Bose–Bose mixture on the kagome lattice at filling 1/2 + 1/2

Each site of the infinite kagome lattice (corner-sharing triangles) holds any number of bosons a and b, with n = n_a + n_b. A site has 4 neighbours.
H = −Σ_⟨ij⟩ K_ij + Σ u_i, with K_ij = a_i†a_j + b_i†b_j + h.c. and u = 20n_a(n_a − 1) + 20n_b(n_b − 1) + 10n_a n_b.
Bound e, the lowest energy per site at mean density ⟨n_a⟩ = 1/2 and ⟨n_b⟩ = 1/2.

Bounds and percentage ranges are rounded outwards (lower ends down, upper ends up). Gaps and other percentages come from the printed numbers.

Anderson's bound writes H as a sum of overlapping cluster Hamiltonians h, each at least its lowest level. Single bonds need no chemical potential here. Each h conserves N = Σ n, so small N can be diagonalized (levels at or near the minimum are rounded down, to certified floors). For the tail of large N, h is bounded by a sum of one-site floors, since ±K_ij ≤ n_i + n_j, and minimizing over the composition gives u ≥ (25/2)n² − 20n.
A bond has h = −K₁₂ + ¼(u₁ + u₂). On |a, b⟩, |ab, 0⟩ (symmetrized) it is [0, −2; −2, 5/2]. For N = 0…3 the lowest levels, with their (N_a, N_b), are 0, −1 (1, 0), −1.1085 (1, 1), 1.096 (2, 1). For whole n the floor is 3.125n² − 6n ≥ 5n − 9.5 on each end, so h ≥ 5N − 19, which is at least 1 from N = 4 on. So e ≥ 2 × (−1.1085) ≥ −2.217.

For the star of bonds around a site, let h be 0.64u − 2.76n at the centre, plus the mean of 0.36u − 0.82n − 2K over its 4 neighbours. For N = 0…8 the lowest levels, with their (N_a, N_b), are 0, −3.105 (1, 0), −3.922 (1, 1), −4.316 (2, 1), −4.586 (2, 2), −4.5917 (3, 2), −4.24 (3, 3), −3.614 (4, 3), −2.858 (4, 4), and none is below −1.622 from there to N = 11. For whole n the floor is 8n² − 17.56n ≥ 3n − 12.56 on the centre and 1.125n² − 2.505n ≥ 3n − 6.51 on each of 4 tips, so h ≥ 3N − 38.6, which is at least −2.6 from N = 12 on. The stars add up to H with u replaced by u − 3.58n, so e ≥ 3.58 − 4.5917 ≥ −1.012.

Trial states bound e from above. The best Gutzwiller product of one-site states that was found has probabilities P(0), P(1), … ≈ 0.110, 0.780, 0.109, 0.001, <0.001, … with |⟨a⟩| = 0.46 and |⟨b⟩| = 0.46. From its unrounded amplitudes, on-site energy 1.2475 and hopping −1.6796 give e ≤ −0.432. Products of clusters of 2 sites, holding 1/4 of the bonds, give −0.481. Those of 3 sites, holding 1/2 of the bonds, give −0.549.

In the table, a cluster's bonds first have equal weights within a class, each with its share of its ends. Then each u, n_a, n_b and bond gets its own weight. The chemical potential is optimized for every entry. Sectors up to the listed N are certified one by one, on symmetric states, which hold the lowest level by Perron–Frobenius. A star's rim is the bonds among its tips. Gaps from the reweighted bounds to −0.549 are relative to T = 1.73, the size of the hopping energy in the cluster product.
clusters | sites | N ≤ | states in the largest sector | e ≥ (equal) | e ≥ (reweighted) | gap | seconds
bonds | 2 | 18 | 50 | −2.217 | −2.217 | 96% | 0.6
pairs of adjacent bonds | 3 | 7 | 78 | −1.466 | −1.423 | 51% | 0.4
triangles | 3 | 7 | 28 | −1.355 | −1.355 | 47% | 0.1
stars | 5 | 12 | 2524 | −1.040 | −1.012 | 27% | 5
stars with their rims | 5 | 10 | 2288 | −1.104 | −1.009 | 27% | 3

Once averaged over the lattice's symmetries, a state has the same ⟨n⟩, ⟨u⟩ and ⟨K⟩ throughout each class, and reweighting exploits that. The optimum of the equally weighted stars with their rims has these uncertified averages:
part | averages | its best share of the class's u or K
α: 1 site of degree 4 | ⟨n⟩ = 1.00, ⟨u⟩ = 1.14 | 0.60
β: 4 sites of degree 2 | ⟨n⟩ = 1.00, ⟨u⟩ = 1.04 | 0.40
4 bonds α–β | ⟨K⟩ = 0.99 | 0.95
2 bonds β–β | ⟨K⟩ = 1.28 | 0.05
After reweighting, ⟨u⟩ = 1.13 on sites and ⟨K⟩ = 1.07 on bonds. Leaving the weights of n, of u or of the bonds unoptimized gives −1.041, −1.069 or −1.102. With all weights free, also making equivalent sites agree on every P(n) up to n = 4 gives −1.001. At the reweighted optimum (−1.009) the 5-site cluster has N = 5, and P(n) ≈ 0.102, 0.796, 0.101, 0.001, <0.001, … on a site of degree 4, against 0.105, 0.791, 0.104, <0.001, … in the cluster product. Thus −1.001 ≤ e ≤ −0.549, and the Gutzwiller bound is too high by 6.7% to 33% of T.

With the hopping scaled by s, using reweighted stars with their rims:
s | e ≥ | Gutzwiller e ≤
1/4 | −0.047 | 0.000
1/2 | −0.215 | 0.000
3/4 | −0.537 | −0.090
5/4 | −1.591 | −0.904
3/2 | −2.247 | −1.453
2 | −3.698 | −2.704
As e is concave in s, the true hopping energy at s = 1 is at least (−3.698 + 0.549)/1 = −3.149 and at most (−0.549 + 0.047)/0.75 < −0.669.